Ground-state bootstrap of coupled anharmonic modes

On the whole of ℝ², with ħ = 1, H = ½(p_x² + p_y²) + V and
  V = −x² + 0.25x⁴ + y² + 0.5y⁴ − 0.5x²y².
Bound the ground energy E₀ on both sides.

Bounds, including derived ones, are rounded outwards (lower ones down, upper ones up). Widths and growth factors come from the printed numbers, and keep two significant digits.

The ground state is invariant under y → −y and x → −x. The partial derivatives of V are
  V_x = x³ − xy² − 2x
  V_y = −x²y + 2y³ + 2y
Stationarity, ⟨[H, O]⟩ = 0, gives
  O = xp_x: ⟨p_x²⟩ = ⟨x⁴⟩ − ⟨x²y²⟩ − 2⟨x²⟩
  O = yp_y: ⟨p_y²⟩ = −⟨x²y²⟩ + 2⟨y⁴⟩ + 2⟨y²⟩
So E₀ = ⟨ε⟩, with ε = 0.75x⁴ − 1.5x²y² + 1.5y⁴ − 2x² + 2y².

Every state has ⟨O†O⟩ ≥ 0, and the ground state also has ⟨O†[H, O]⟩ ≥ 0, as O cannot lower its energy. For O = ∂_x + W, with a polynomial W, these are ⟨P⟩ ≥ 0 and ⟨N⟩ ≥ 0, where
  P = xV_x + W² − W_x, N = ½V_xx − 2WV_x + 0.5|∇W|², and likewise in the other variables.

From below:
  O = ∂_x + 0.2x: P₁ = x⁴ − x²y² − 1.96x² − 0.2
  O = ∂_y + 0.8y: P₂ = −x²y² + 2y⁴ + 2.64y² − 0.8
  ε − 0.5P₁ − 0.5P₂ = 0.25x⁴ − 0.5x²y² + 0.5y⁴ − 1.02x² + 0.68y² + 0.5
This equals −0.7 + vᵀGv, where the positive pivots of G's Gaussian elimination show that it is a sum of squares:
  v = (y², x², 1), G = [0.5, −0.25, 0.34; −0.25, 0.25, −0.51; 0.34, −0.51, 1.2], pivots ≈ 0.50, 0.13, 0.044
Hence E₀ ≥ −0.7.

From above:
  O = ∂_x + 1.6x: N₃ = −3.2x⁴ + 3.2x²y² + 7.9x² − 0.5y² + 0.28
  O = ∂_y + 2.3y: N₄ = 4.6x²y² − 9.2y⁴ − 0.5x² − 6.2y² + 3.645
  −ε − 0.253N₃ − 0.237N₄ = 0.0596x⁴ − 0.3998x²y² + 0.6804y⁴ + 0.1198x² − 0.4041y² − 0.934705
This equals −1.02 + vᵀGv:
  v = (y², x², 1), G = [0.6804, −0.1999, −0.20205; −0.1999, 0.0596, 0.0599; −0.20205, 0.0599, 0.085295], pivots ≈ 0.68, 8.7×10⁻⁴, 0.025
Hence E₀ ≤ 1.02.

From below:
  O = ∂_x − 0.83x + 0.39x³ − 0.27xy²: P₅ = 0.1521x⁶ − 0.2106x⁴y² + 0.0729x²y⁴ + 0.3526x⁴ − 0.5518x²y² − 2.4811x² + 0.27y² + 0.83
  O = ∂_x − 3.3x + 0.67x³ − 0.12xy²: N₆ = −1.34x⁶ + 1.58x⁴y² − 0.24x²y⁴ + 11.30005x⁴ − 7.2924x²y² + 0.0072y⁴ − 18.333x² − 0.104y² + 4.445
  O = ∂_y + 1.4y − 0.22x²y + 0.3y³: P₇ = 0.0484x⁴y² − 0.132x²y⁴ + 0.09y⁶ − 1.616x²y² + 2.84y⁴ + 0.22x² + 3.06y² − 1.4
  O = ∂_y + 1.2y − 0.17x²y + 0.34y³: N₈ = −0.34x⁴y² + 1.36x²y⁴ − 1.36y⁶ + 0.01445x⁴ + 2.9644x²y² − 5.6398y⁴ − 0.704x² − 0.576y² + 1.72
  ε − 0.45P₅ − 0.052N₆ − 0.61P₇ − 0.043N₈ = 0.001235x⁶ − 0.002294x⁴y² + 0.001715x²y⁴ + 0.00358y⁶ + 0.00310605x⁴ − 0.0141944x²y² + 0.009737y⁴ − 0.034117x² + 0.042076y² + 0.1754
This equals 0.12 + 0.00358y⁶ + Σ vᵀGv:
  v = (y², x², 1), G = [0.009737, −0.0091972, 0.021038; −0.0091972, 0.00910605, −0.0213085; 0.021038, −0.0213085, 0.0554], pivots ≈ 0.0097, 4.2×10⁻⁴, 0.0050
  v = (xy², x³, x), G = [0.001715, −0.001147, 0.0021; −0.001147, 0.001235, −0.003; 0.0021, −0.003, 0.0085], pivots ≈ 0.0017, 4.7×10⁻⁴, 4.9×10⁻⁴
Hence E₀ ≥ 0.12.

Give weight 1 to x and y and weight 2 to each momentum. Both conditions, for all O up to a total weight, and stationarity, for products of two such O, form a semidefinite program in the moments. Its least and greatest ⟨H⟩ bound E₀, and its duals are checked exactly. The width between the bounds is relative to the zero-point energy, E₀ − min V ≈ 1.32.

constraints | free moments | lower | upper | width | seconds
⟨V⟩ with position moments only | 5 | −1.0001 | none | — | 0.02
weight 2, without ⟨O†[H, O]⟩ ≥ 0 | 5 | −0.66 | none | — | 0.02
weight 2 (8 operators) | 5 | −0.66 | 0.99 | 1.3 | 0.07
weight 3 (16 operators) | 10 | 0.237 | 0.63 | 0.30 | 0.07
weight 4 (30 operators) | 16 | 0.3171 | 0.43 | 0.086 | 0.1
weight 5 (50 operators) | 25 | 0.320510 | 0.352 | 0.024 | 0.2
weight 6 (80 operators) | 35 | 0.3205847 | 0.32149 | 6.9×10⁻⁴ | 0.6
weight 7 (120 operators) | 49 | 0.32058718 | 0.3205908 | 2.7×10⁻⁶ | 2
weight 8 (175 operators) | 64 | 0.32058724 | 0.32058726 | 1.5×10⁻⁸ | 7

Trial states give E₀ ≤ 0.341 (Hartree product) and E₀ ≤ 0.32058727 (44 oscillator states a variable). The bootstrap's upper bound passes the first at weight 6.

With constraints left out at weight 6, each bound's distance from the opposite end of the best interval, [0.32058724, 0.32058726], grows by the factor in brackets:

restriction | lower | upper
momenta appear in no product | 0.18 (×55000) | 0.77 (×500)
no product of two momenta | 0.32043 (×61) | 0.393 (×80)
⟨O†O⟩ only without momenta | 0.320492 (×37) | 0.3279 (×8.1)
⟨O†O⟩ only to weight 5 | 0.320575 (×4.8) | 0.3263 (×6.3)
no O of weight 6 acts on y | 0.320541 (×18) | 0.3231 (×2.8)

The same constraints bound other means. The further columns are uncertified.

mean of | certified at weight 6 | a loose optimum at weight 2, without ⟨O†[H, O]⟩ ≥ 0 | Hartree product state
x² | [1.5705, 1.5722] | 2.677 | 1.53
y² | [0.35179, 0.35192] | 0.64 | 0.33
x²y² | [0.64531, 0.64620] | 1.72 | 0.51
x⁴ | [4.2778, 4.2845] | 7.165 | 4.05
p_x² | [0.4914, 0.4939] | 0.093 | 0.49

The loose optimum has ⟨x⁴⟩/⟨x²⟩² = 1.00, as if |x| took a single value, while the true ratio is in [1.730, 1.738]. The covariance of x² and y² is in [0.0920, 0.0938], so they are correlated. O = x − 0.08x³ + 0.02xy² has zero mean, ⟨O[H, O]⟩ ≤ 0.2508 and ⟨O²⟩ ≥ 1.0017, so E₁ − E₀ ≤ 0.251 (diagonalization gives 0.229).